Anticommuting sets for five Pauli strings on two qubits

Each site has a spin ½ with Pauli matrices X, Y, Z, and a string is a product of these. Enclose the lowest eigenvalue E₀ of
  (a) H = X₁Z₂ + 2Z₁Z₂ − 2Y₁Z₂ − 3X₁Y₂ − 3Z₁Y₂
  (b) H = 3X₁Z₂ + Z₁Z₂ − 2Y₁Z₂ + 4X₁Y₂ − 3Z₁Y₂
  (c) H = 2X₁Z₂ + Z₁Z₂ − Y₁Z₂ + 2X₁Y₂ + 2Z₁Y₂

Bounds are rounded outwards (lower ones down, upper ones up). Percentages come from the rounded numbers as printed.

(a) Giving each term its own lowest eigenvalue, E₀ ≥ −11. These terms anticommute:
  X₁Z₂ with Z₁Z₂, Y₁Z₂, X₁Y₂
  Z₁Z₂ with Y₁Z₂, Z₁Y₂
  X₁Y₂ with Z₁Y₂
A sum Σ aP of mutually anticommuting strings squares to Σ a², so it is at least −√(Σ a²). Splitting the terms into such groups,
  X₁Z₂ + 2Z₁Z₂ − 2Y₁Z₂ ≥ −√(1 + 4 + 4) = −3
  −3X₁Y₂ − 3Z₁Y₂ ≥ −√(9 + 9) = −3√2
and E₀ ≥ −3 − 3√2 ≥ −7.2427.

For an upper bound, take the state (unnormalized, with Z = 1 on ↑):
  (2 + 2i)|↑↑⟩ − 5|↑↓⟩ + (−3 + 4i)|↓↑⟩ + 3i|↓↓⟩ on sites 1 and 2, with ⟨X₁Y₂⟩ = 52/67, ⟨X₁Z₂⟩ = 4/67, ⟨Y₁Z₂⟩ = 58/67, ⟨Z₁Y₂⟩ = 38/67, ⟨Z₁Z₂⟩ = −33/67
This gives ⟨H⟩ = 4/67 + 2·(−33/67) − 2·(58/67) − 3·(52/67) − 3·(38/67) = −448/67 ≤ −6.6865.

Hence −7.2427 ≤ E₀ ≤ −6.6865, a gap of 8.3% of the trial energy's depth below the spectrum's mean (at 0). Numerically (uncertified) E₀ ≈ −6.7082, so the lower bound has 96% of the slack.

(b) Term by term, E₀ ≥ −13. Grouping the terms,
  3X₁Z₂ + Z₁Z₂ − 2Y₁Z₂ ≥ −√(9 + 1 + 4) = −√14
  4X₁Y₂ − 3Z₁Y₂ ≥ −√(16 + 9) = −5
and E₀ ≥ −5 − √14 ≥ −8.7417.

Putting a = ⟨P⟩ gives Σ⟨P⟩² ≤ 1 on any such set. These inequalities can be added with weights, even where the sets overlap. The weighted sets
  3 × {X₁Z₂, Z₁Z₂, Y₁Z₂}
  1 × {X₁Z₂, X₁Y₂}
  4 × {X₁Y₂, Z₁Y₂}
add up to 4⟨X₁Z₂⟩² + 3⟨Z₁Z₂⟩² + 3⟨Y₁Z₂⟩² + 5⟨X₁Y₂⟩² + 4⟨Z₁Y₂⟩² ≤ 8. By Cauchy–Schwarz, with each squared coupling divided by its coefficient in that sum,
  ⟨H⟩² ≤ 8·(9/4 + 1/3 + 4/3 + 16/5 + 9/4) = 1124/15,
so E₀ ≥ −8.6565.

For an upper bound, take the state:
  (3 + 3i)|↑↑⟩ + (−1 + 7i)|↑↓⟩ − 7|↓↑⟩ + (2 + 3i)|↓↓⟩ on sites 1 and 2, with ⟨X₁Y₂⟩ = −46/65, ⟨X₁Z₂⟩ = −8/13, ⟨Y₁Z₂⟩ = 38/65, ⟨Z₁Y₂⟩ = 9/13, ⟨Z₁Z₂⟩ = −34/65
This gives ⟨H⟩ = 3·(−8/13) − 34/65 − 2·(38/65) + 4·(−46/65) − 3·(9/13) = −549/65 ≤ −8.4461.

Hence −8.6565 ≤ E₀ ≤ −8.4461, a gap of 2.5% of the trial energy's depth below the spectrum's mean (at 0). Numerically E₀ ≈ −8.4736, so the lower bound has 87% of the slack. In the numerical ground state the sets have Σ⟨P⟩² ≈ 1.00, 0.87, 0.98. Equality in the bound would need, among other things, ⟨X₁Y₂⟩ ≈ −0.74, ⟨X₁Z₂⟩ ≈ −0.69 and ⟨Y₁Z₂⟩ ≈ 0.62, where that state has −0.68, −0.63 and 0.60.

(c) Term by term, E₀ ≥ −8. Grouping the terms,
  2X₁Z₂ + Z₁Z₂ − Y₁Z₂ ≥ −√(4 + 1 + 1) = −√6
  2X₁Y₂ + 2Z₁Y₂ ≥ −√(4 + 4) = −2√2
and E₀ ≥ −2√2 − √6 ≥ −5.2780.

The weighted sets
  4 × {X₁Z₂, Z₁Z₂, Y₁Z₂}
  1 × {X₁Z₂, X₁Y₂}
  5 × {X₁Y₂, Z₁Y₂}
add up to 5⟨X₁Z₂⟩² + 4⟨Z₁Z₂⟩² + 4⟨Y₁Z₂⟩² + 6⟨X₁Y₂⟩² + 5⟨Z₁Y₂⟩² ≤ 10. By Cauchy–Schwarz,
  ⟨H⟩² ≤ 10·(4/5 + 1/4 + 1/4 + 4/6 + 4/5) = 83/3,
so E₀ ≥ −5.2600.

For an upper bound, take the state:
  4|↑↑⟩ + (2 − 3i)|↑↓⟩ + (−3 + 3i)|↓↑⟩ + (−1 − 4i)|↓↓⟩ on sites 1 and 2, with ⟨X₁Y₂⟩ = −13/32, ⟨X₁Z₂⟩ = −11/16, ⟨Y₁Z₂⟩ = 23/32, ⟨Z₁Y₂⟩ = −27/32, ⟨Z₁Z₂⟩ = 1/32
This gives ⟨H⟩ = 2·(−11/16) + 1/32 − 23/32 + 2·(−13/32) + 2·(−27/32) = −73/16 = −4.5625.

Hence −5.2600 ≤ E₀ ≤ −4.5625, a gap of 15% of the trial energy's depth below the spectrum's mean (at 0). Numerically E₀ ≈ −4.5747, so the lower bound has 98% of the slack. In the ground state the sets have Σ⟨P⟩² ≈ 1.00, 0.67, 0.86. Equality in the bound would need, among other things, ⟨Z₁Z₂⟩ ≈ −0.48, ⟨X₁Y₂⟩ ≈ −0.63 and ⟨X₁Z₂⟩ ≈ −0.76, where that state has 0.03, −0.44 and −0.69.